Building the Kantorovich potential of three electrons on 8 sites of a triangular lattice

A finite lattice model has three electrons, at most one per site. Along two unit vectors at 60°, the sites are A (2,0), B (1,1), C (0,2), D (1,2), E (0,3), F (1,3), G (0,4), H (1,4):

    A
   B
  C D
   E F
    G H

The Coulomb pair energy 60/r is rounded to w = 60, 35, 30, 23, 20, 17, 17 at squared distances r² = 1, 3, 4, 7, 9, 12, 13. The mean occupations are ρ = A 0.6, B 0.4, C 0.2, D 0.4, E 0.6, F 0.4, G 0.2, H 0.2. A plan is a mixture of configurations (lists of occupied sites) with these means, and V is the least mean repulsion of any plan. No quantum state with these occupations has less.

The pair energies are
   B  C  D  E  F  G  H
A 60 30 35 23 23 17 17
B    60 60 35 30 23 20
C       60 60 35 30 23
D          60 60 35 30
E             60 60 35
F                60 60
G                   60

Given any potential u on the sites, call a configuration's repulsion minus its sum of u its net energy. If c is the lowest of the 56 net energies, averaging gives V ≥ c + Σ u_i ρ_i. Start from the Hartree potential Σ_{j≠i} w_ij ρ_j, rounded: u = A 74, B 114, C 127, D 130, E 107, F 117, G 111, H 92. The lowest is CDG, with c = 125 − 127 − 130 − 111 = −243, so V ≥ −243 + 319 = 76.

If every lowest configuration has at most k electrons in a set S, but ρ(S) > k, raising u on S by δ gains δ(ρ(S) − k), until a fuller configuration ties. Each step scans many sets for an S with a large gain. It lists the configurations that are lowest, then one that ties with them soonest and its present net energy.
1. S = ADEF has ρ = 2 but gets 1 from CDG. ACF has 2 there, at 88 − 74 − 127 − 117 = −230, so δ = 13. Now u = (87, 114, 127, 143, 120, 130, 111, 92), c = −256, V ≥ 89.
2. S = E has ρ = 0.6 but gets none from ACF, CDG. BEF has 1 there, at 125 − 114 − 120 − 130 = −239, so δ = 17. Now u = (87, 114, 127, 143, 137, 130, 111, 92), c = −256, V ≥ 99.2.
3. S = ADEH has ρ = 1.8 but gets 1 from ACF, BEF, CDG. ADG has 2 there, at 87 − 87 − 143 − 111 = −254, so δ = 2. Now u = (89, 114, 127, 145, 139, 130, 111, 94), c = −258, V ≥ 100.8.
4. S = AE has ρ = 1.2 but gets at most 1 from ACF, ADG, BEF, CDG. ADE has 2 there, at 118 − 89 − 145 − 139 = −255, so δ = 3. Now u = (92, 114, 127, 145, 142, 130, 111, 94), c = −261, V ≥ 101.4.
5. S = H has ρ = 0.2 but gets none from ACF, ADE, ADG, BEF. BEH has 1 there, at 90 − 114 − 142 − 94 = −260, so δ = 1. Now u = (92, 114, 127, 145, 142, 130, 111, 95), c = −261, V ≥ 101.6.

The lowest configurations can now be mixed into ρ, and such a plan attains the bound:
probability | configuration | repulsion | sum of u
0.2 | ACF | 30 + 23 + 35 = 88 | 349
0.2 | ADE | 35 + 23 + 60 = 118 | 379
0.2 | ADG | 35 + 17 + 35 = 87 | 348
0.2 | BEF | 35 + 30 + 60 = 125 | 386
0.2 | BEH | 35 + 20 + 35 = 90 | 351
Hence V = 0.2·88 + 0.2·118 + 0.2·87 + 0.2·125 + 0.2·90 = 101.6, which is 57.64 below the mean field, Σ_{i<j} w_ij ρ_i ρ_j = 159.24. Relative to that 57.64, the gap was 44% initially, 22% after step 1, 1.4% after step 3 and 0.35% after step 4.